Free energy of the Ashkin–Teller model on the square lattice with two types of bond

The infinite square lattice has a site at each integer (x,y). Sites that differ by (1,0) share a bond of type 1, and those that differ by (0,1) share a bond of type 2. Each site has an arrow at 0, 1, 2 or 3 right angles. δᵢⱼ is 1 for parallel arrows, oᵢⱼ is 1 for opposite ones, and both are otherwise 0. The Boltzmann weight has a factor (3/2)^δᵢⱼ for each bond of type 1, (1/3)^δᵢⱼ for each bond of type 2 and 2^oᵢⱼ for each bond. Bound κ = lim Z^(1/N), where Z sums these weights on a rectangle of N sites with free boundaries. The free energy per site is −kT ln κ.

Bounds are rounded outwards (lower ones down, upper ones up), and the gaps between them come from the printed numbers.

Let λₙ and μₙ be the growth factors of Z per row on an open strip and on a cylinder, with rows of n sites along x. Building Z column by column instead uses a matrix S that is symmetric, because the weights are mirror symmetric. Rayleigh's principle for S, with half of a strip as trial vector, gives κ^(n−m) ≥ λₙ/λₘ for odd m < n, and tr Sⁿ gives κⁿ ≤ μₙ for even n (Calkin–Wilf).

Each growth factor is the top eigenvalue of a transfer matrix T. Rows equivalent under spatial symmetry, exchanging 1 with 3, exchanging 0 with 2 or exchanging 0 with 1 and 2 with 3 form one class. Entry (i, j) sums the weights of all rows of class j that can follow one of class i.

Strip of 1, on 0 alone: λ₁ = 13/3.
Strip of 2, on 00, 01, 02: 18T = [165 168 120; 126 170 168; 90 168 220] maps (29, 30, 31) to (13545, 13962, 14470), so 13962/30 ≤ 18λ₂ ≤ 13545/29. Numerically, λ₂ ≈ 25.909.
Cylinder of 2, joined both ways round, on 00, 01, 02: 36T = [495 336 480; 378 340 672; 270 336 880] maps (12, 13, 14) to (17028, 18364, 19928), so 18364/13 ≤ 36μ₂ ≤ 19928/14. Numerically, μ₂ ≈ 39.442.
Strip of 3, on 000, 001, 002, 010, 012, 013, 020: 108T = [2439 4176 2304 1392 792 3168 1536; 1566 3840 3276 1092 1092 3720 1584; 864 3276 4404 792 1392 4368 1536; 1566 3276 2376 1468 768 4368 2784; 891 3276 4176 768 1468 4368 1584; 891 2790 3276 1092 1092 5120 2784; 864 2376 2304 1392 792 5568 4336], so λ₃ ≈ 154.92.
Cylinder of 3, on 000, 001, 002, 012: 216T = [7317 12528 13824 9504; 4698 10956 17856 11808; 2592 8928 22224 14304; 2673 8856 21456 14608] maps (15, 16, 17, 17) to (706779, 750054, 802704, 794879), so 794879/17 ≤ 216μ₃ ≤ 802704/17. Numerically, μ₃ ≈ 217.64.

Each eigenvalue lies between a Rayleigh quotient and the largest ratio (Tv)ᵢ/vᵢ of a positive vector (Collatz–Wielandt), and what follows uses those enclosures unrounded, or the exact values. The table takes the best m, and gives the least gap so far in ln κ over the estimated entropy, Δ ≈ 1.2 per site. The time at n = 5 includes finding μ₅.
n | m | κ ≥ | κ ≤ | gap/Δ | time
2 | 1 | 5.9788 | 6.2804 | 4.1% | <0.01 s
3 | 1 | 5.9792 | – | 4.1% | <0.01 s
4 | 3 | 5.9796 | 5.9905 | 0.15% | <0.01 s
5 | 3 | 5.9796 | – | 0.15% | 0.03 s
6 | 5 | 5.97964 | 5.98025 | 0.0085% | 0.1 s
7 | 5 | 5.97964 | – | 0.0085% | 0.1 s
8 | 7 | 5.979648 | 5.979689 | 0.00057% | 2 s
9 | 7 | 5.979648 | – | 0.00057% | 2 s

Strips and cylinders with rows along y give 5.9796 ≤ κ ≤ 5.9884 up to n = 6.

Altogether 5.979648 ≤ κ ≤ 5.979689, so 1.7883617 ≤ ln κ ≤ 1.7883686. With all weights raised to the powers 1 ∓ 0.01, μ₈ gives κ ≤ 5.943096 and κ ≤ 6.016762. As ln κ is convex in that power, chords to κ ≥ 5.979648 bound its slope, the mean log weight per site: 0.6131 ≤ ⟨ln w⟩ ≤ 0.6188. So the entropy has 1.1695 ≤ ln κ − ⟨ln w⟩ ≤ 1.1753.